Is there a gap in a qubit chain with the moves 0010 ↔ 0011, 0101 ↔ 1100 and 1001 ↔ 1011?

Each site of an infinite chain has the states |0⟩, |1⟩, and H = Σhᵢ, where hᵢ acts on 4 consecutive sites as P₁ + P₂ + P₃ + P₄, with orthogonal projectors on
P₁: |0010⟩ − |0011⟩
P₂: |0101⟩ − 3|1100⟩
P₃: 2|1001⟩ − |1011⟩
P₄: the span of |0100⟩, |0110⟩, |1010⟩
Bound Δ, the infimum of the positive spectrum over all finite defects and domain walls between zero-energy states.

All bounds are rounded outwards (lower ones down, upper ones up). The percentage width comes from the printed bounds, as does the percentage after “at least”, which is rounded down.

Up to period 3, the repeating patterns on which no term acts are 0 and 1.

Upper bounds. H maps a finite defect in such patterns only to other shapes and positions of it, and any positive level among these is at least Δ (z is the Bloch phase per step, tried at ±1). A search of hundreds of defects for low levels gave these examples:
- …111 01 000… cannot move. On it H = 2.
- …111 000… and …111 0101 000… form a closed class, which stays in place. On it 10H = [[9,−3], [−3,31]]. Here the lowest level is (20 − √130)/10 ≤ 0.8599.
- …000 10010110 111… reaches more than 1000 shapes. Keeping 3, 10, 40, 200, 1000 of them, always adding the narrowest neighbour (widths up to 8, 8, 8, 9, 11), and minimizing ⟨H²⟩/⟨H⟩, which ignores zero modes, gives Δ ≤ 3.28, 0.428, 0.091603, 0.091563, 0.091563, the last at z = 1.

On 5 sites, h₁+h₂ splits the strings on which it acts into connected classes. Those with the lowest nonzero levels are:
00101 00111 01100: [[6,−5,−3], [−5,5,0], [−3,0,19]]/10, characteristic polynomial (x − 1)(20x² − 40x + 1), eigenvalues (10 − √95)/10, 1, (10 + √95)/10
01001 01011 11001 11011: [[18,−4,0,0], [−4,3,−3,0], [0,−3,17,−4], [0,0,−4,2]]/10, characteristic polynomial (5x − 1)(5x − 9)(10x² − 20x + 1), eigenvalues (10 − 3√10)/10, 1/5, 9/5, (10 + 3√10)/10
01010 11000 (and 1 more with this spectrum): [[11,−3], [−3,9]]/10, characteristic polynomial 10x² − 20x + 9, eigenvalues (10 − √10)/10, (10 + √10)/10
10010 10011 10110 10111: [[13,−5,−4,0], [−5,13,0,−4], [−4,0,12,0], [0,−4,0,2]]/10, characteristic polynomial 25x⁴ − 100x³ + 125x² − 50x + 2, eigenvalues 0.0449, 0.704, 1.30, 1.96

On 7 sites, h₁+h₂+h₃+h₄ has these lowest classes:
0000101 0000111 0001000 0001100: [[6,−5,0,−3], [−5,5,0,0], [0,0,15,−5], [−3,0,−5,24]]/10, characteristic polynomial (x − 1)(10x³ − 40x² + 36x − 1), eigenvalues 0.0287, 1, 1.31, 2.66
the 18 strings connected to 0001001: eigenvalues 0.0858, 0.0915, 0.319, 1.01, …
the 16 strings connected to 0100100: eigenvalues 0.0817, 0.128, 0.212, 0.234, …
the 9 strings connected to 0101001: eigenvalues 0.0952, 0.750, 0.838, 0.865, …
the 12 strings connected to 1000101: eigenvalues 0.0333, 0.0583, 0.808, 0.962, …
1001001 1001011 1001101 1001111 1011001 1011011 1011101 1011111: [[31,−4,−5,0,−4,0,0,0], [−4,16,0,−5,−3,−4,0,0], [−5,0,23,0,0,0,−4,0], [0,−5,0,13,0,0,0,−4], [−4,−3,0,0,29,−4,0,0], [0,−4,0,0,−4,14,0,0], [0,0,−4,0,0,0,2,0], [0,0,0,−4,0,0,0,2]]/10, eigenvalues 0.0487, 0.123, 0.761, 1.36, …
1101001 1101011 1111001 1111011: [[28,−4,0,0], [−4,13,−3,0], [0,−3,17,−4], [0,0,−4,2]]/10, characteristic polynomial 125x⁴ − 750x³ + 1420x² − 885x + 72, eigenvalues 0.0952, 1.09, 1.91, 2.90

Lower bounds. Let εₘ be the least nonzero level of m consecutive terms with open ends. Terms more than 3 apart commute, so their products are ≥ 0, and ‖h‖ ≤ 1. Squaring the block and adding its translates, as Knabe did, then gives Δ ≥ (mεₘ − 3²)/(m − 3), which no length below makes positive. More flexibly, a semidefinite program makes Σᵢⱼhᵢhⱼ/(m − |i − j|) − γΣhᵢ/m + Y⊗1 − 1⊗Y ≥ 0 on the block, where Y acts on the excited states of m − 1 terms, within each class of strings that they connect. Over all translates Y cancels and only distant products are missing, so H² ≥ γH and Δ ≥ γ.
m | largest matrix | εₘ ≥ | in the class of | unknowns in Y | γ | seconds
4 | 18 | 0.0286 | 0000101 | 145 | fails (≈ −0.19) | 0.1
5 | 44 | 0.0286 | 00000101 | 588 | 0.0819 | 0.4
6 | 116 | 0.0286 | 000000101 | 3159 | 0.091504 | 10
7 | 272 | 0.0286 | 0000000101 | – | not run | 0.2

What mattered at m = 5. Each version of that inequality is limited by a worst block state (uncertified), whose products at distance 0, 1, … add up to about the best γ, in units of its energy. With Y = 0 it has 55, 3, 4, 38, <1% of its energy on successive terms, whereas Y forces equal shares.
version | % of its energy in the leading parts of h | products by distance | γ
Y = 0 | P₁: 54, P₄: 40, P₃: 4, P₂: 2 | 1.000, 0.003, −0.077, −1.594, 0.002 | none
no products beyond distance 3 | P₃: 48, P₂: 23, P₁: 15, P₄: 14 | 1.0000, −0.6663, −0.2921, 0.0028 | 0.0443
full | P₃: 39, P₂: 21, P₄: 21, P₁: 19 | 1.0000, −0.7272, −0.2608, 0.0544, 0.0155 | 0.0819

So 0.091504 ≤ Δ ≤ 0.091563, a width of 0.064% of the upper bound. The level ε₇ ≤ 0.0287, with ≈0, ≈0, ≈0, ≈0, 6, 37, 57% of its energy on successive terms (averaged over its degenerate states), lies at least 68% below Δ: the ends put it inside the bulk gap.